Uncertainty principles compared for a linear-plus-cubic potential in three dimensions

(a) A particle in three dimensions has H = −∇² + V with V = 2r³ − r/2 (ħ²/2m = 1). E₀ is its lowest energy. Find which inequalities for the kinetic energy T bound E₀, and how well.
(b) As in (a), with V = 2r³ − 2r.

Bounds are rounded outwards (lower ones down, upper ones up). Gaps and percentages come from the rounded numbers as printed.

(a) The ground state has no node, so work among radial states. Here ∇²ψ = ψ″ + 2ψ′/r, with weight r².

The radial field r^q has divergence (q + 2)r^(q − 1), so Cauchy–Schwarz gives 4T⟨r^(2q)⟩ ≥ (q + 2)²⟨r^(q − 1)⟩². The power means ⟨r^k⟩^(1/k) grow with k.

Hardy, q = −1. T ≥ (1/4)⟨1/r²⟩, so H ≥ U = 2r³ − r/2 + 1/(4r²), and
  r²(U − 4/5) = 2r⁵ − r³/2 − 4r²/5 + 1/4 = (r − 5/8)²(2r³ + 5r²/2 + 59r/32 + 89/320) + (1/4)(r − 3/4)² + 5r/2048 + 3/4096 ≥ 0
gives E₀ ≥ 4/5 = 0.8.

Coulomb, q = 0. With s = 1/⟨1/r⟩, T ≥ 1/s². But ⟨r⟩ ≥ s points the wrong way for −r/2, so the minimum of 2s³ − s/2 + 1/s², about 2.180, is not shown to be a bound.

Heisenberg, q = 1. With s = √⟨r²⟩, T ≥ 9/(4s²), while ⟨r³⟩ ≥ s³ and ⟨r⟩ ≤ s. So ⟨H⟩ ≥ F = 2s³ − s/2 + 9/(4s²), and
  s²(F − 59/16) = 2s⁵ − s³/2 − 59s²/16 + 9/4 = s(s − 19/20)²(2s² + 19s/5 + 983/200) + (4443/2000)(s − 1)² + 577s/80000 + 57/2000 ≥ 0
gives E₀ ≥ 59/16 > 3.687.

Upper bound. The mean energy of any trial state is at least E₀. The state ψ = e^(−a²r²/2) has ⟨rⁿ⁺²⟩/⟨rⁿ⟩ = (n + 3)/(2a²) and ⟨r⟩ = 2/(√π·a), and kinetic energy 3a²/2. So ⟨H⟩ = 3a²/2 + 8/(√π·a³) − 1/(√π·a), which has a minimum near a = 1.33, and a = 4/3 gives E₀ ≤ 8/3 + 27/(8√π) − 3/(4√π) = 8/3 + 21/(8√π) < 4.148.

So 3.687 ≤ E₀ ≤ 4.148, a gap of 11% of the zero-point energy (4.22). Numerically (uncertified) E₀ ≈ 4.1280. On the same scale the lower bounds 0.800 and 3.687 miss it by 79% and 10%, and the upper by 0.47%.

(b) Hardy, q = −1. T ≥ (1/4)⟨1/r²⟩, so H ≥ U = 2r³ − 2r + 1/(4r²), and
  r²(U + 9/40) = 2r⁵ − 2r³ + 9r²/40 + 1/4 = r(r − 3/4)²(2r² + 3r + 11/8) + (3/5)(r − 165/256)² + 49/65536 ≥ 0
gives E₀ ≥ −9/40 > −0.23.

Coulomb, q = 0. With s = 1/⟨1/r⟩, T ≥ 1/s². But ⟨r⟩ ≥ s points the wrong way for −2r, so the minimum of 2s³ − 2s + 1/s², about 0.8922, is not shown to be a bound.

Heisenberg, q = 1. With s = √⟨r²⟩, T ≥ 9/(4s²), while ⟨r³⟩ ≥ s³ and ⟨r⟩ ≤ s. So ⟨H⟩ ≥ F = 2s³ − 2s + 9/(4s²), and
  s²(F − 11/5) = 2s⁵ − 2s³ − 11s²/5 + 9/4 = (s − 1)²(2s³ + 4s² + 4s + 1) + (4/5)(s − 5/4)² ≥ 0
gives E₀ ≥ 11/5 = 2.2.

Upper bound. The state ψ = e^(−a²r²/2) has ⟨rⁿ⁺²⟩/⟨rⁿ⟩ = (n + 3)/(2a²) and ⟨r⟩ = 2/(√π·a), and kinetic energy 3a²/2. So ⟨H⟩ = 3a²/2 + 8/(√π·a³) − 4/(√π·a), which has a minimum near a = 1.27, and a = 5/4 gives E₀ ≤ 75/32 + 512/(125√π) − 16/(5√π) < 2.85.

So 2.20 ≤ E₀ ≤ 2.85, a gap of 18% of the zero-point energy (3.58). Numerically (uncertified) E₀ ≈ 2.807. On the same scale the lower bounds −0.23 and 2.20 miss it by 85% and 17%, and the upper by 1.2%.